The order of the low levels of LiHe₂⁵⁺ (isosceles triangle with apex angle 90°, R = 1 bohr)

Two electrons move in the continuum around fixed nuclei: He(1) and He(2) are each a distance R from Li, at an angle of 90°, where R = 1. In atomic units Ĥ = h₁ + h₂ + 1/r₁₂, with h = −∇²/2 − 2/r_He(1) − 3/r_Li − 2/r_He(2). Energies omit the nuclear repulsion, 2·6/1 + 4/1.4142 ≈ 14.828. The point group is C2v, with He(1) at (0, 0.71, −0.30), Li at (0, 0, 0.40) and He(2) at (0, −0.71, −0.30). Levels are numbered 1¹A₁, 2¹A₁, … in each sector. How much of their order can be proved?

Bounds are rounded outwards (lower ones down, upper ones up). Gaps come from the printed numbers.

The states of h below −1.1 are counted by the eigenvalues above 1 of its Birman–Schwinger kernel. Expanding that in 1950 Sturmians, with a bound on the rest, shows that eigenvalue number 31 is at most 0.973, so there are only 30: 13×a₁ + 7×b₂ + 7×b₁ + 3×a₂. Gaussian orbitals |i⟩ approximate those, and 4×a₁ + 2×b₂ + a₂ + 2×b₁ more allow for correlation. Bounds on their residuals prove h ≥ Σ eᵢ|i⟩⟨i| − 1.1(1 − P), where P projects on all 39. These are the main ones used below, with their radius about the centre of charge, their mean inverse distance from each kind of centre (which shows where they sit) and their e:

orbital | √⟨r²⟩ | ⟨1/r_He(1)⟩ | ⟨1/r_Li⟩ | e
1a₁ | 0.644 | 1.14 | 2.81 | −8.719
1b₂ | 0.996 | 1.57 | 1.05 | −5.658
2a₁ | 0.960 | 1.37 | 1.52 | −5.573
1b₁ | 1.18 | 0.86 | 1.05 | −4.110
3a₁ | 1.5 | 0.73 | 1.00 | −3.498
2b₂ | 1.5 | 0.82 | 0.87 | −2.918
4a₁ | 1.6 | 0.84 | 0.69 | −2.913

Without repulsion a configuration has its bare energy, the sum of its e. A state with an electron outside P is only known to lie above −8.719 − 1.1 = −9.819, a ceiling on every bound from these orbitals. Bazley's projection restores part of the repulsion: by Cauchy–Schwarz, 1/r₁₂ is at least the operator that is (Q r₁₂ Q)⁻¹ on a set Q of configurations and 0 elsewhere, so that replacement lowers every level. Here Q holds all 1521 products, and the true Ĥ in the same space gives upper bounds (25 s). Each gap is relative to the level's distance below the one-electron ion at −8.713.

level | leading configuration (uncertified) | its bare energy | lower | upper | gap
1¹A₁ | (1a₁)² 97% | −8.719 − 8.719 = −17.438 | −15.896 | −15.782 | 1.6%
1³B₂ | 1a₁ 1b₂ over 99% | −8.719 − 5.658 = −14.377 | −13.490 | −13.468 | 0.46%
1³A₁ | 1a₁ 2a₁ over 99% | −8.719 − 5.573 = −14.292 | −13.385 | −13.359 | 0.56%
1¹B₂ | 1a₁ 1b₂ 98% | −8.719 − 5.658 = −14.377 | −13.275 | −13.211 | 1.4%
2¹A₁ | 1a₁ 2a₁ 95% | −8.719 − 5.573 = −14.292 | −13.024 | −12.908 | 2.8%
1³B₁ | 1a₁ 1b₁ 98% | −8.719 − 4.110 = −12.829 | −11.977 | −11.954 | 0.71%
1¹B₁ | 1a₁ 1b₁ 96% | −8.719 − 4.110 = −12.829 | −11.850 | −11.798 | 1.7%
2³A₁ | 1a₁ 3a₁ 98% | −8.719 − 3.498 = −12.217 | −11.479 | −11.459 | 0.73%
3¹A₁ | 1a₁ 3a₁ 94% | −8.719 − 3.498 = −12.217 | −11.377 | −11.328 | 1.9%
3³A₁ | 1a₁ 4a₁ 96% | −8.719 − 2.913 = −11.632 | −10.996 | −10.970 | 1.2%
4¹A₁ | 1a₁ 4a₁ 92% | −8.719 − 2.913 = −11.632 | −10.993 | −10.964 | 1.3%
2³B₂ | 1a₁ 2b₂ 96% | −8.719 − 2.918 = −11.637 | −10.921 | −10.885 | 1.7%
2¹B₂ | 1a₁ 2b₂ 90% | −8.719 − 2.918 = −11.637 | −10.905 | −10.857 | 2.2%

The same calculation puts every other level at −10.690 or above, so exactly 7·1 + 6·3 = 25 states lie lower, counting each level's spin and spatial degeneracy. The proved order is 1¹A₁ < 1³B₂ < 1³A₁ < 1¹B₂ < 2¹A₁ < 1³B₁ < 1¹B₁ < 2³A₁ < 3¹A₁ < {3³A₁, 4¹A₁} < {2³B₂, 2¹B₂}, with overlapping enclosures in braces. Repulsion puts 1³A₁ below 1¹B₂, although 1a₁ 2a₁ starts 0.085 above 1a₁ 1b₂.

Separate Temple–Lehmann bounds with correlated Gaussians narrow 1¹A₁ to [−15.7903716, −15.7903517], 1³B₂ to [−13.4700437, −13.4700043] and 1³A₁ to [−13.3613961, −13.3613031].

Where one configuration makes up at least half of both a triplet and a singlet of the same symmetry, the best of these enclosures test Hund's rule. The means are those of the pure configuration in each spin:

configuration | levels | ⟨r₁₂⟩ | ⟨1/r₁₂⟩ | singlet − triplet | lower level
1a₁ 1b₂ | 1³B₂, 1¹B₂ | 1.24, 1.03 | 0.921, 1.23 | [0.1950043, 0.2590437] | triplet
1a₁ 2a₁ | 1³A₁, 2¹A₁ | 1.21, 0.990 | 0.944, 1.44 | [0.3373031, 0.4533961] | triplet
1a₁ 1b₁ | 1³B₁, 1¹B₁ | 1.30, 1.16 | 0.902, 1.11 | [0.104, 0.179] | triplet
1a₁ 3a₁ | 2³A₁, 3¹A₁ | 1.50, 1.44 | 0.784, 0.965 | [0.082, 0.151] | triplet
1a₁ 4a₁ | 3³A₁, 4¹A₁ | 1.71, 1.70 | 0.686, 0.728 | [−0.023, 0.032] | undecided
1a₁ 2b₂ | 2³B₂, 2¹B₂ | 1.51, 1.48 | 0.783, 0.867 | [−0.020, 0.064] | undecided